Seven quantum particles joined as a network of 14 bonds: bounds from springs

Seven distinguishable particles of mass 1 move in the one-dimensional continuum at zero total momentum. They are bonded along 12, 13, 14, 15, 16, 23, 24, 25, 26, 27, 34, 35, 37, 45, and H = Σpᵢ²/2mᵢ + Σ_bonds v(r), with ħ = 1. Bound the ground-state energy E for v = ln r and v = r⁴.

Bounds are rounded outwards (lower ones down, upper ones up), and the constants in their formulas in the safe direction. Percentages come from the printed numbers.

If the kinetic energy is at least Σap², with each p conjugate to its bond, then E is at least the sum of the lowest levels e(a) of ap² + v. The naive split divides each particle's 1/2m equally among its bonds. Any springs kr²/2 on the bonds give a split that wastes nothing: if their ground state has ⟨r²⟩ = (1/2)D on a bond, then a = kD²/2 and p = Σₗ⟨rₗ·r⟩pₗ/⟨r²⟩ (optimized Hall–Post). In the tables D, a and e are rounded down in turn, and sums count each bond of a row. For k = 1 the normal modes' z = ω² solve (z − 5)(z − 7)(z² − 8z + 11)(z² − 8z + 13) = 0, and are 1.76, 2.27, 5, 5.73, 6.24, 7, so Σω = ΣD ≈ 12.61.
bonds | naive a | D | a
12, 23 | 1/10 + 1/12 = 11/60 | 0.79521 | 0.31617
13 | 1/10 + 1/10 = 1/5 | 0.83810 | 0.35120
14, 15, 34, 35 | 1/10 + 1/8 = 9/40 | 0.86731 | 0.37611
16, 37 | 1/10 + 1/4 = 7/20 | 1.03872 | 0.53946
24, 25 | 1/12 + 1/8 = 5/24 | 0.84484 | 0.35687
26, 27 | 1/12 + 1/4 = 1/3 | 1.02396 | 0.52424
45 | 1/8 + 1/8 = 1/4 | 0.89442 | 0.39999

For v = ln r, scaling gives e(a) ≥ −0.529838 + (ln a)/2. The best springs obey k ∝ 1/D, solved by iteration (0.06 s) and rounded.
bond | naive e | e at k = 1 | tuned k | D | a | e
12 (×2) | −1.3781 | −1.1056 | 1 | 0.83248 | 0.34651 | −1.0598
13 | −1.3346 | −1.0531 | 0.95 | 0.87410 | 0.36292 | −1.0367
14 (×4) | −1.2757 | −1.0188 | 0.92 | 0.90541 | 0.37709 | −1.0175
16 (×2) | −1.0548 | −0.8385 | 0.69 | 1.21117 | 0.50609 | −0.8704
24 (×2) | −1.3142 | −1.0451 | 0.95 | 0.88009 | 0.36791 | −1.0298
26 (×2) | −1.0792 | −0.8528 | 0.7 | 1.19314 | 0.49825 | −0.8782
45 | −1.2230 | −0.9880 | 0.89 | 0.93556 | 0.38949 | −1.0013
Summing over bonds gives E ≥ −17.3130 (naive), −13.8003 (k = 1) and −13.7844 (tuned k). Parabolas α + 5.75 kr²/2 that touch v lie above it, so envelope theory gives Σα + (1/2)Σω ≤ −18.2146 + 5.8370 × √5.75, and E ≤ −4.2179. A Gaussian with variances sD has ⟨H⟩ ≤ 1.4593/s + 7 ln s − 9.1347, so E ≤ −13.1103 at s = 0.208. Write it as exp(−ρ²/4s). Any function of this hyperradius ρ sees at most −0.97287∇² + 14 ln ρ − 20.446 in 6 dimensions, the operator that reproduces those terms, so E ≤ −13.2907.
Thus −13.7844 ≤ E ≤ −13.2907. Relative to ⟨T⟩ = 7, the three splits fall short by 57%, 7.3% and 7.1%, and the envelope misses by 130%. Tuning the springs closes 3% of the gap left at k = 1.

For v = r⁴, scaling gives e(a) ≥ 1.06036 a^(2/3). The best springs obey k ∝ D, solved by iteration (0.08 s) and rounded.
bond | naive e | e at k = 1 | tuned k | D | a | e
12 (×2) | 0.3422 | 0.49211 | 0.81 | 0.85237 | 0.29424 | 0.46908
13 | 0.3626 | 0.52782 | 0.85 | 0.89866 | 0.34322 | 0.51979
14 (×4) | 0.3922 | 0.55249 | 0.88 | 0.92589 | 0.37719 | 0.55355
16 (×2) | 0.5266 | 0.70268 | 1 | 1.05627 | 0.55785 | 0.71856
24 (×2) | 0.3726 | 0.53349 | 0.86 | 0.90410 | 0.35148 | 0.52810
26 (×2) | 0.5097 | 0.68940 | 0.99 | 1.04273 | 0.53820 | 0.70158
45 | 0.4208 | 0.57564 | 0.9 | 0.95130 | 0.40723 | 0.58256
Summing over bonds gives E ≥ 5.8544 (naive), 8.14878 (k = 1) and 8.15119 (tuned k). Parabolas α + 1.64 kr²/2 that touch v lie below it, so envelope theory gives Σα + (1/2)Σω ≥ −1.9133 + 5.9961 × √1.64, and E ≥ 5.7654. A Gaussian with variances sD has ⟨H⟩ ≤ 1.4991/s + 37.907 s², so E ≤ 8.3157 at s = 0.27. Functions of its hyperradius see at most −0.99940∇² + 0.78973 ρ⁴ in 6 dimensions, so E ≤ 8.2492.
Thus 8.15119 ≤ E ≤ 8.2492. Relative to the best upper bound, the three splits fall short by 29%, 1.2% and 1.2%, and the envelope misses by 30%. Tuning the springs closes 2% of the gap left at k = 1.